Ground-state energy of soft matter in 6 dimensions with the double-Gaussian potential exp(−r²) − 0.5 exp(−4r²)

Identical classical particles lie in 6 dimensions at mean density 1, with the pair energy v(r) = exp(−r²) − 0.5 exp(−4r²). They may coincide. Bound e₀, the infimum of the energy per particle e over all periodic configurations, with any cell and any number of particles in it.

Bounds are rounded outwards (lower ones down, upper ones up). Unless stated otherwise, gaps come from the printed bounds.

Poisson summation gives, for any smooth and rapidly falling radial h,
e = [ĥ(0) − h(0)]/2 + ½ Σ n (v − h)(r) + ½ Σ m ĥ(k),
where n is the mean number of partners at distance r, m ≥ 0 is the Bragg intensity at |k| > 0 (1 for each reciprocal vector of a lattice), and transforms use exp(−2πik·x). The first term is Cohn and Kumar's bound if h ≤ v and ĥ ≥ 0. Numerically v̂(0) = 30.764, and v̂ dips to −0.023 at k = 0.92, so h = v isn't allowed. The E₆* crystal has its first Bragg shell at 1.290, and putting that at the dip would take (1.290/0.92)⁶ = 7.6 particles per site.

The best trial crystal from a wider scan, and four of its rivals, with each pair on a site costing v(0) = 0.5. Both v and e use the unrounded r, and e covers all shells, with the tail bounded.
crystal | per site | first three r (n) on other sites | v(r) | e, at most
E₆* | 18 | 2.049 (972), 2.509 (1296), 3.239 (7776) | 0.0150, 0.00185, 2.78×10⁻⁵ | 12.877
E₆* | 19 | 2.067 (1026), 2.532 (1368), 3.268 (8208) | 0.0139, 0.00165, 2.30×10⁻⁵ | 12.881
E₆* | 17 | 2.029 (918), 2.485 (1224), 3.208 (7344) | 0.0163, 0.00208, 3.39×10⁻⁵ | 12.884
E₆* | 20 | 2.085 (1080), 2.553 (1440), 3.296 (8640) | 0.0130, 0.00147, 1.91×10⁻⁵ | 12.895
E₆ | 18 | 2.089 (1296), 2.954 (4860), 3.618 (12960) | 0.0127, 0.000162, 2.06×10⁻⁶ | 12.901

A certificate of degree 3. With x = 0.4πr² and y = πk²/0.4, the transform takes x, x², x³ times e⁻ˣ to 3 − y, 12 − 8y + y², 60 − 60y + 15y² − y³ times 0.4^(−3) e⁻ʸ. So
h = (0.499 + 0.127x + 0.0731x² − 0.00234x³) e⁻ˣ has
ĥ = 0.4^(−3) (1.6168 − 0.5714y + 0.038y² + 0.00234y³) e⁻ʸ.
Interval arithmetic proves h ≤ v and ĥ ≥ 0. It's nearly tight at r = 0 (v = 0.5000, h = 0.4990), r = 2.3 (v = 0.005042, h = 0.005041) and k = 0.81 (ĥ = 0.00014). With ĥ(0) = 25.263 it gives e₀ ≥ 12.38.

Higher degrees, verified in the same way, with the best of five widths. Gaps are relative to the correlation energy, 2.505, by which the upper bound undercuts the 15.382 of uncorrelated particles. The shells (uncertified) are the first with a weight over 0.001 in the relaxed optimum, the cheapest n, m ≥ 0 that obey Poisson's formula to that degree. No configuration need have them.
degree | x/πr² | r (n) | k (m) | lower bound | gap | seconds (for that width)
3 | 0.4 | 0 (21.5), 2.303 (2853) | 0.812 (120) | 12.403 | 19% | 0.05
7 | 0.4 | 0 (18.7), 2.174 (1772), 3.314 (1.46×10⁴) | 0.805 (89.8), 1.222 (701) | 12.669 | 8.3% | 0.06
15 | 0.4 | 0 (18.2), 2.152 (1640), 3.186 (9291) | 0.804 (85.5), 1.19 (483) | 12.710 | 6.7% | 0.1
27 | 0.6 | 0 (18.1), 2.15 (1628), 3.176 (8941) | 0.804 (85.3), 1.187 (468) | 12.712 | 6.6% | 0.2
Degree 41 gave no better verified bound. So 12.712 ≤ e₀ ≤ 12.877.

The gap, from unrounded values, shell by shell in the best trial state:
shell | n or m | share of gap
r = 0 | 17 | 0.1%
r = 2.049 | 972 | 30.0%
r = 2.509 | 1296 | 52.8%
k = 0.797 | 72 | 1.4%
k = 1.127 | 270 | 9.2%
k = 1.381 | 720 | 2.4%
Farther shells supply 4.1%.

The last h also proves e₀ ≥ 12.962ρ − 0.25 at every density ρ. If no two particles are closer than r₀, h ≤ v is only needed beyond it, and degree 41 gives e ≥ 12.744 for r₀ = 0.05, e ≥ 12.835 for r₀ = 0.1 and e ≥ 13.156 for r₀ = 0.2. So no configuration that keeps all particles 0.2 apart can reach e₀.